A Peierls distortion of the Hubbard model on the zigzag ladder at n = 1

Spin-½ electrons move on an infinite one-dimensional lattice with sites A and B in each cell. Each cell's bonds, with the far end's cell offset in brackets, are of two types:
  α (first neighbours): A–B, B–A(1), with t = 1
  β (second neighbours): A–A(1), B–B(1), with t = 0.5
Each site has four bonds.

  H = −Σ_bonds t T_ij + Σ_sites U d_i,

with T_ij = Σ_σ (c†_iσ c_jσ + h.c.), n_i = n_i↑ + n_i↓ and d_i = n_i↑ n_i↓. Here U = 2. There is n = 1 electron per site, and e is the ground-state energy per site. A static distortion multiplies t by 1 + u on A–B, and by 1 − u on B–A(1), at an elastic cost Ku² per site, with |u| ≤ 1. For which K does the minimum of Φ = e(u) + Ku² provably lie at u ≠ 0, and where?

Bounds on e, Φ and |u| are rounded outwards (lower ones down, upper ones up), and the limits on K down. Gaps come from the printed numbers.

Lower bounds come from Anderson's argument. In a symmetry-averaged state equivalent terms have equal means, so one cell of H − μ Σ n_i has the same mean as any cluster operator h with the same total coefficient for each type of term. That mean is at least the lowest level of h over all particle numbers. All sites are equivalent. At u ≠ 0 only the symmetries that keep the distortion count, so some types split. The coefficients are optimized on the sites A0 B0 A1 B1, and then on A0 B0 A1 B1 A2 B2 A3 B3, there with T_ij and S_i·S_j allowed on further pairs (S_i the spin at i), in 8 s a point. Sites are named by position, so B1 is site B of cell 1. Upper bounds are from matrix-product states of bond dimension up to 56. The gap between the two is given relative to the energy 0.8478 that the undistorted trial state gains over uncorrelated sites, filled at random so as to minimize just the on-site terms. These have energy 0.

At u = 0, with sites numbered from 1 as listed, the coefficients on four sites, at μ = 1.95, round to
  h = −(T_12 + T_34)/2 − T_23 − (T_13 + T_24)/2 + 0.53(d_1 + d_4)/2 + 3.47(d_2 + d_3)/2 − 0.33(n_1 + n_4)/2 − 3.57(n_2 + n_3)/2.
With 0, 1, 2, … electrons the lowest levels are about 0.00, −3.12, −5.69, −5.841, −5.873, −5.869, −5.43, −4.75, −3.80. The proved minimum gives e ≥ [−5.8726 + 1.95 × 2]/2 = −0.9863. A separate certificate, not shown, has less rounded coefficients, and its own minimum over all particle numbers gives −0.9860.

At u = 0.5, the coefficients on four sites, at μ = 0.81, round to
  h = −1.5(T_12 + T_34)/2 − 0.5 T_23 − (T_13 + T_24)/2 + 0.94(d_1 + d_4)/2 + 3.06(d_2 + d_3)/2 − 0.02(n_1 + n_4)/2 − 1.6(n_2 + n_3)/2.
The levels are about 0.00, −2.06, −3.81, −3.937, −3.942, −3.33, −2.32, −0.84, 0.76. The proved minimum gives e ≥ [−3.9422 + 0.81 × 2]/2 = −1.1611.

The table's other lower bounds, including all those on 8 sites, come from separate certificates that are not shown. Unless stated otherwise, what follows uses the better lower bound in each row.
u | lower bound, 4 sites | lower bound, 8 sites | upper bound | gap
0 | −0.9860 | −0.8797 | −0.8478 | 3.8%
0.1 | −0.9947 | −0.8942 | – | –
0.2 | −1.0182 | −0.9321 | −0.9221 | 1.2%
0.3 | −1.0548 | −0.9861 | −0.9808 | 0.63%
0.4 | −1.1030 | −1.0510 | −1.0481 | 0.34%
0.5 | −1.1611 | −1.1240 | −1.1224 | 0.19%
0.6 | −1.2281 | −1.2034 | −1.2024 | 0.12%
0.8 | −1.3846 | −1.3764 | −1.3759 | 0.059%
1 | −1.5663 | −1.5639 | – | –

The lattice distorts if some trial state has Φ below the lower bound at u = 0:
  u = 0.2: (−0.8797 + 0.9221)/0.2² proves it for K < 1.060
  u = 0.3: (−0.8797 + 0.9808)/0.3² proves it for K < 1.123
  u = 0.4: (−0.8797 + 1.0481)/0.4² proves it for K < 1.052
  u = 0.5: (−0.8797 + 1.1224)/0.5² proves it for K < 0.970
  u = 0.6: (−0.8797 + 1.2024)/0.6² proves it for K < 0.896
  u = 0.8: (−0.8797 + 1.3759)/0.8² proves it for K < 0.775
So u ≠ 0 for every K < 1.123. The bound from four sites would reach K < 0.609. If the trial energy at u = 0 were exact, the limit would be 1.857.

A symmetry reverses u, and e is concave in u since H is linear in it. So between grid points e lies above the chords of the lower bounds. At K = 0.9 the best trial state has Φ ≤ −1.0481 + 0.9 × 0.4² ≤ −0.9041.
range of u | slope of the chord | Φ is at least | verdict
0 to 0.1 | −0.145 | −0.8856 | excluded
0.1 to 0.2 | −0.379 | −0.8961 | excluded
0.2 to 0.3 | −0.54 | −0.9051 | possible
0.3 to 0.4 | −0.649 | −0.9085 | possible
0.4 to 0.5 | −0.73 | −0.9071 | possible
0.5 to 0.6 | −0.794 | −0.8990 | excluded
0.6 to 0.8 | −0.865 | −0.8794 | excluded
0.8 to 1 | −0.9375 | −0.8004 | excluded
Solving for the crossings, and rounding outwards, leaves 0.26 ≤ |u| ≤ 0.47.

At K = 0.62, u = 0.6 gives Φ ≤ −0.9792, which leaves 0.58 ≤ |u| ≤ 0.81. At K = 2, u = 0 gives Φ ≤ −0.8478, which leaves |u| ≤ 0.22. At K = 6, u = 0 gives Φ ≤ −0.8478, which leaves |u| ≤ 0.09.